Zero-point energy of ¹³⁸Ba³⁵Cl⁺ from local energies

The ¹Σ⁺ state of ¹³⁸Ba³⁵Cl⁺, not rotating, is modelled in cm⁻¹ on the whole line by

H = −0.8702 d²/dx² + V, V = 31370y² + 800y³ + 1600y⁴, y = 1 − e⁻ˣ < 1.

Here x = 1.2(r − 2.602) for a bond length r in Å, and the reduced mass 27.895 u gives the kinetic coefficient K = 0.8702. V was fitted to CCSD(T)/def2-TZVPP energies from 2.35 to 2.95 Å (rms error 0.9 cm⁻¹ about its unrounded minimum) and made to keep a single well outside that range; the rounded numbers define H.

Enclose the lowest eigenvalue E₀, and test the spectroscopic formulas for ¹³⁸Ba³⁵Cl⁺ against it. All claims are about this model, not about experiment.

Bounds, including any figure marked "at least", are rounded outwards (lower ones down, upper ones up). Slacks and percentages come from the printed numbers.

Expanding, V = 31370(x² − 0.9745x³ + 0.5961x⁴ + …). Perturbation theory then gives levels Y₀₀ + ωₑ(v + ½) − ωₑxₑ(v + ½)², with ωₑ = 2√(0.8702·31370) = 330.4431812, ωₑxₑ = 0.7713976 and Dunham's constant Y₀₀ = 0.0137461.

A Morse curve D(y − η)² has levels (2v + 1)√(KD)(1 − η) − K(v + ½)². With D = 31270 and η = 0, V minus that curve is about 100y² + 800y³ + 1600y⁴, which is at least −0.001 (lowest at y = −0.250). So

E₀ ≥ √(0.8702·31270) − 0.8702/4 − 0.001 ≥ 164.73.

For A = d/dx + W(y), H = K A†A + U with U = V − KW² + K(1 − y)dW/dy, so E₀ ≥ min U. A linear W repeats the Morse comparison. A term wy² in W would cancel the 800y³ at w ≈ 2.42, and keeps U bounded below for |w| < √(1600/0.8702) = 42.9. Take

W = −0.48726 + 189.885y + 2.42y²,
U ≈ 165.0313 + 0.001506y − 8.363y² + 0.2484y³ + 1595y⁴.

U has minima 165.0202 at y = −0.051 and 165.0205 at y = 0.051, so E₀ ≥ 165.020. That removes 93% of the Morse bound's slack. It is still 0.022 under the best upper bound below, 165.0424228. In an uncertified grid solution the discarded K⟨A†A⟩ accounts for under 10⁻⁵ cm⁻¹, and the rest is the mean of U above the bound.

From above, take φ = exp(−189.52x − 190e⁻ˣ). Integrating by parts, 380⟨yⁿ⁺¹⟩ = (0.96 − n)⟨yⁿ⟩ + n⟨yⁿ⁻¹⟩, so ⟨y⟩ = 0.002526, ⟨y²⟩ = 0.00263131302, ⟨y³⟩ = 6.0949×10⁻⁶ and ⟨y⁴⟩ = 2.07408×10⁻⁵. The kinetic energy is 0.8702·189.52/2, and

E₀ ≤ ⟨H⟩ ≈ 82.4601520 + 82.5442894 + 0.0048759 + 0.0331853, at most 165.042503.

The local energy Hφ/φ ≈ 165.138 − 6.614y − 44.22y² + 800y³ + 1600y⁴ has variance σ² = 0.076368. Also V ≥ 31300(y + 0.0002)² − 1, which puts E₁ above 492.2. Temple's inequality, E₀ ≥ ⟨H⟩ − σ²/(E₁ − ⟨H⟩), then lowers ⟨H⟩ by 0.076368/(492.2 − 165.042503) ≈ 0.0002334, to E₀ ≥ 165.042269.

Now multiply φ by a polynomial F(y). Any positive ψ gives Barta's bound E₀ ≥ min Hψ/ψ, which is the factorization with W = −ψ′/ψ; a linear program chooses F for it. Temple's bound uses the F of lowest energy (Ritz's). Each slack is the distance below 165.0424228, relative to the anharmonic shift |E₀ − ωₑ/2| = 0.179.

degree ≤ | Barta | slack | Temple | slack | Ritz (upper) | time
0 | 150.46 | 8150% | 165.042269 | 0.086% | 165.042503 | 200 ms
2 | 164.82 | 124% | 165.04229 | 0.074% | 165.042488 | 400 ms
4 | 165.009 | 19% | 165.0424225 | 0.00017% | 165.0424229 | 500 ms
6 | 165.04158 | 0.47% | 165.0424227 | 5.6×10⁻⁵% | 165.0424228 | 700 ms
8 | 165.042412 | 0.0060% | 165.0424227 | 5.6×10⁻⁵% | 165.0424228 | 1.4 s

Barta's certificate for degree ≤ 6 is F = 1 + 0.0073953y + 0.055245y² − 0.76187y³ − 1.793y⁴ − 1.288y⁵ + 2.8y⁶. Its local energy dips to 165.041602 at y = −0.098, 165.041592 at y = −0.007, 165.041588 at y = 0.079, 914 at y = 0.941 and 2514 at y = 1.000, while φ has an rms width of 0.051 in y. Sturm's theorem shows that neither F nor (H − 165.04158)(Fφ)/φ has a root with y ≤ 1.

Barta's bound passes Temple's for φ alone at degree 8. For ¹³⁸Ba³⁵Cl⁺ the best enclosure is 165.0424227 ≤ E₀ ≤ 165.0424228 cm⁻¹. Hence ωₑ/2 = 165.222 is too high by at least 0.17, ωₑ/2 − ωₑxₑ/4 = 165.0287 is too low by at least 0.013 and ωₑ/2 − ωₑxₑ/4 + Y₀₀ = 165.0424873 is too high by at least 6.4×10⁻⁵.

Gaps and ratios use the printed bounds unless stated. Intermediate decimals and uncertified values are each rounded from full precision. The final lower bound is the table's at degree 6, and the worked certificates are lower rungs.